Exactly solvable pieces for the spin-1/2 Heisenberg model on a 2/5-depleted face-centred cubic lattice, J = (−1, 1/4, −2/3, −1/3)

Spins 1/2 sit on an infinite face-centred cubic lattice with 2/5 of its sites removed. Its 3D cell has three sites (A1, A2, B), and A2(1,0,0) is A2 shifted by (1,0,0) cells. Each cell's nine bonds form four symmetry classes:
class 1, J₁ = −1: A1–A2, A1–A2(1,0,0), A1–A2(0,1,0), A1–A2(1,1,0) (making sheets)
class 2, J₂ = 1/4: A1–A1(1,0,0), A2–A2(1,0,0) (making chains)
class 3, J₃ = −2/3: B–B(1,0,0) (making chains)
class 4, J₄ = −1/3: A1–B, A2–B(0,0,1) (making three-site paths)
H = Σ J Sᵢ·Sⱼ counts each bond once, with ħ = 1. Bound the ground-state energy per site, e.

Decimal bounds are rounded outwards (lower ones down, upper ones up). Gaps and percentages come from the printed numbers.

Let cₖ be the mean of ⟨S·S⟩ over class k. The classes have 4/3, 2/3, 1/3 and 2/3 bonds per site, so e = −(4/3)c₁ + (1/6)c₂ − (2/9)c₃ − (2/9)c₄. An operator inequality on a small piece, averaged over its symmetry copies, constrains c₁, c₂, c₃ and c₄ in any state. Minimizing e under such constraints gives a lower bound. A piece's sites are numbered as listed, and a sum of spins shares its letter with its quantum number.

Single bonds allow −3/4 ≤ c₁, c₂, c₃, c₄ ≤ 1/4, so e ≥ −41/72, with the optimum c = (1/4, −3/4, 1/4, 1/4).

Stars.
(a) On the two-arm star {A1, A1(1,0,0), A1(−1,0,0)}, K = S₂+S₃ and T = S₁+K give S₁·K = (1/2)T(T+1) − (1/2)K(K+1) − 3/8, with minimum −1 at (K, T) = (1, 1/2) (next 0 at (0, 1/2), then 1/2 at (1, 3/2)). Its two bonds of class 2 give 2c₂ ≥ −1, which the last optimum's −3/2 violates.
By c₁ ≤ 1/4, c₃ ≤ 1/4, c₄ ≤ 1/4 and (a), e = (4/3)(−c₁) + (2/9)(−c₃) + (2/9)(−c₄) + (1/12)(2c₂) ≥ −1/3 − 1/18 − 1/18 − 1/12 = −19/36, now at c = (1/4, −1/2, 1/4, 1/4).

Simplices gain nothing, as c = (1/4, −1/2, 1/4, 1/4) still satisfies the one inequality kept for these pieces: 2c₁ + c₂ ≥ −3/4, from equal weights on the triangle {A1, A2, A1(−1,0,0)}.

Complete multipartite pieces gain nothing, as c = (1/4, −1/2, 1/4, 1/4) still satisfies all 3 inequalities kept for these pieces, which aren't listed here.

Pieces with weighted inner bonds.
(b) On the triangle {A1, A2, A2(1,0,0)}, K = S₂+S₃ and T = S₁+K give −2S₁·K + S₂·S₃ = −T(T+1) + (3/2)K(K+1), with minimum −3/4 at (K, T) = (0, 1/2) and (1, 3/2) (next 9/4 at (1, 1/2)). Its bonds 1–2, 1–3 (class 1) and 2–3 (class 2), counted with their weights, give −4c₁ + c₂ ≥ −3/4, which the last optimum's −3/2 violates.
By c₁ ≤ 1/4, c₃ ≤ 1/4, c₄ ≤ 1/4 and (b), e = (2/3)(−c₁) + (2/9)(−c₃) + (2/9)(−c₄) + (1/6)(−4c₁ + c₂) ≥ −1/6 − 1/18 − 1/18 − 1/8 = −29/72, now at c = (1/4, 1/4, 1/4, 1/4).

Trial states give upper bounds.
Put all spins up. Then 0 of 4, 0 of 2, 0 of 1 and 0 of 2 bonds are antiparallel, so c = (1/4, 1/4, 1/4, 1/4) and e ≤ −29/72 < −0.4027.

Each row keeps the pieces above it, except in the last column. Gaps run from the exact fractions above to the −29/72 of the collinear state, relative to its magnitude.
pieces added | inequalities kept for these pieces (the strongest for each left side) | e ≥ | gap | e ≥ from these and single bonds
single bonds | 8 | −0.5695 | 41% | −0.5695
stars | 21 | −0.5278 | 31% | −0.5278
simplices | 1 | −0.5278 | 31% | −0.5695
complete multipartite pieces | 3 | −0.5278 | 31% | −0.5695
pieces with weighted inner bonds | 54 | −0.4028 | 0% | −0.4028
Of the inequalities kept in all rows together, 76 aren't printed above, as no bound in the table needs them.

The bounds meet, so e = −29/72 and the collinear state is an exact ground state. With e ≤ −29/72, single bonds and the lettered inequalities force c₁ = 1/4; c₂ = 1/4; c₃ = 1/4; c₄ = 1/4.